Enclosing the natural occupation numbers of quinoline

Quinoline, C₉H₇N, has the SMILES c1ccc2ncccc2c1, whose order numbers its heavy atoms. It is held planar, with these (y, z) in Å: C1 (0.55, −2.35), C2 (−0.87, −2.32), C3 (−1.54, −1.12), C4 (−0.83, 0.11), N5 (−1.53, 1.28), C6 (−0.85, 2.41), C7 (0.56, 2.49), C8 (1.29, 1.32), C9 (0.61, 0.08), C10 (1.27, −1.18). Hydrogens lie on the outer bisectors, with C–H = 1.09 Å. Ĥ is the Coulomb Hamiltonian of 8 of its 10 valence π electrons (60 electrons in all are frozen) in 8 orbitals: π₂² π₃² π₄² π₅² of Hartree–Fock (RHF) in 6-31G, and the lowest 4 of the 5 virtual π combinations closest to the STO-3G space. Its rounded integrals define a finite-basis problem, not the continuum one. Energies are in mEh, with totals counted from E(RHF) = −399.192 Eh. The Fock levels are π₂ −466 (21% on C1), π₃ −413 (27% on C8), π₄ −329, π₅ −308, π₆ 149 (22% on C8), π₇ 197 (22% on C4), π₈ 274 and π₉ 360. Percentages are uncertified weights of orbitals on atoms and, below, of vectors in excitations i → a of the RHF determinant (only the largest are listed).

ψ is the lowest of 1764 ¹A′ states (in Cs), and n₁ ≥ … ≥ n₈ are the eigenvalues of its spin-summed one-electron density matrix. Given sharp floors L under its energy and β under the next level, bound them from the energies E and occupations of trial states φ: configuration interaction truncated by excitation rank. Bounds are rounded outwards. Widths are taken from the printed bounds; other table entries, intermediate steps and diagnostics use unrounded values.

As an exception, sums of occupations come from their rounded bounds. The margin (±) from Weyl's inequality is rounded up.

The second ¹A′ level (47% π₄ → π₆), rounded down, is β = 168. A verified Cholesky factorization of Ĥ − β plus a rank-one term proves that only ψ lies below it (this step needs the whole matrix, and is not timed below). A converged Temple bound gives L ≈ −79.15144. By Eckart, the angle between φ and ψ has sin²θ ≤ (E − L)/(β − L). Half of any orbital's occupation is a probability, sin²α, and no measurement separates two states by more than their angle, so α moves by at most θ. By min–max this holds for each n_k.

CISD lies 5.9856 above L, so θ ≤ arcsin √(5.9856/247.151) ≈ 0.1563. Its n₅ = 0.0704 has α = 0.1888, so ψ's lies between 2 sin²(0.1888 − θ) and 2 sin²(0.1888 + θ), in [0.002, 0.229]. Its n₄ = 1.9322 has α = 1.3857, so ψ's lies between 2 sin²(1.3857 − θ) and 2 sin²(1.3857 + θ), in [1.775, 1.999]. Weyl's inequality with the trace distance gives only n₅ = 0.0704 ± 0.312, which does not even prove it positive. The last column divides by the uncertified true n₅ = 0.0889.
φ | dimension | ms to find φ | E − L | θ ≤ | true θ (uncertified) | n₄ of φ | of ψ | n₅ of φ | of ψ | width/n₅
RHF | 1 | <0.1 | 79.2 | 0.602 | 0.34 | 2 | [1.359, 2] | 0 | [0, 0.641] | 7.2
CISD | 153 | 2 | 5.99 | 0.157 | 0.074 | 1.9322 | [1.775, 1.999] | 0.0704 | [0.002, 0.229] | 2.6
CISDT | 569 | 26 | 5.21 | 0.146 | 0.068 | 1.9297 | [1.784, 1.997] | 0.0730 | [0.004, 0.220] | 2.4
CISDTQ | 1195 | 210 | 0.154 | 0.0250 | 0.0088 | 1.9149 | [1.893, 1.934] | 0.0882 | [0.068, 0.110] | 0.47
CISDTQ5 | 1611 | 530 | 0.121 | 0.0222 | 0.0077 | 1.9147 | [1.895, 1.932] | 0.0883 | [0.071, 0.108] | 0.42
CISDTQ56 | 1747 | 690 | 0.000847 | 0.00186 | 0.00053 | 1.9141 | [1.9126, 1.9157] | 0.0889 | [0.0873, 0.0905] | 0.036

With CISDTQ56's θ ≤ 0.00186:
occupation | φ's natural orbital | in φ | α | in ψ
n₁ | 98% π₂ | 1.9679 | 1.4437 | [1.9669, 1.9688]
n₂ | 96% π₃ | 1.9524 | 1.4159 | [1.9512, 1.9536]
n₃ | 100% π₄ | 1.9359 | 1.3908 | [1.9345, 1.9373]
n₄ | 98% π₅ | 1.9141 | 1.3621 | [1.9126, 1.9157]
n₅ | 98% π₆ | 0.0889 | 0.2124 | [0.0873, 0.0905]
n₆ | 99% π₇ | 0.0634 | 0.1790 | [0.0620, 0.0647]
n₇ | 98% π₈ | 0.0468 | 0.1536 | [0.0457, 0.0480]
n₈ | 99% π₉ | 0.0306 | 0.1240 | [0.0296, 0.0316]

The weak occupations, from n₅ on, add up to [0.224, 0.235], while 8 less the others gives [0.224, 0.235]. Between 0.02 and 1.98, a common rule for choosing active orbitals, lie n₁ to n₈, and provably no others. Lowering L by 0.1 would widen n₅ to [0.072, 0.107], by 1 to [0.043, 0.149] and by 10 to [0.0003, 0.3191].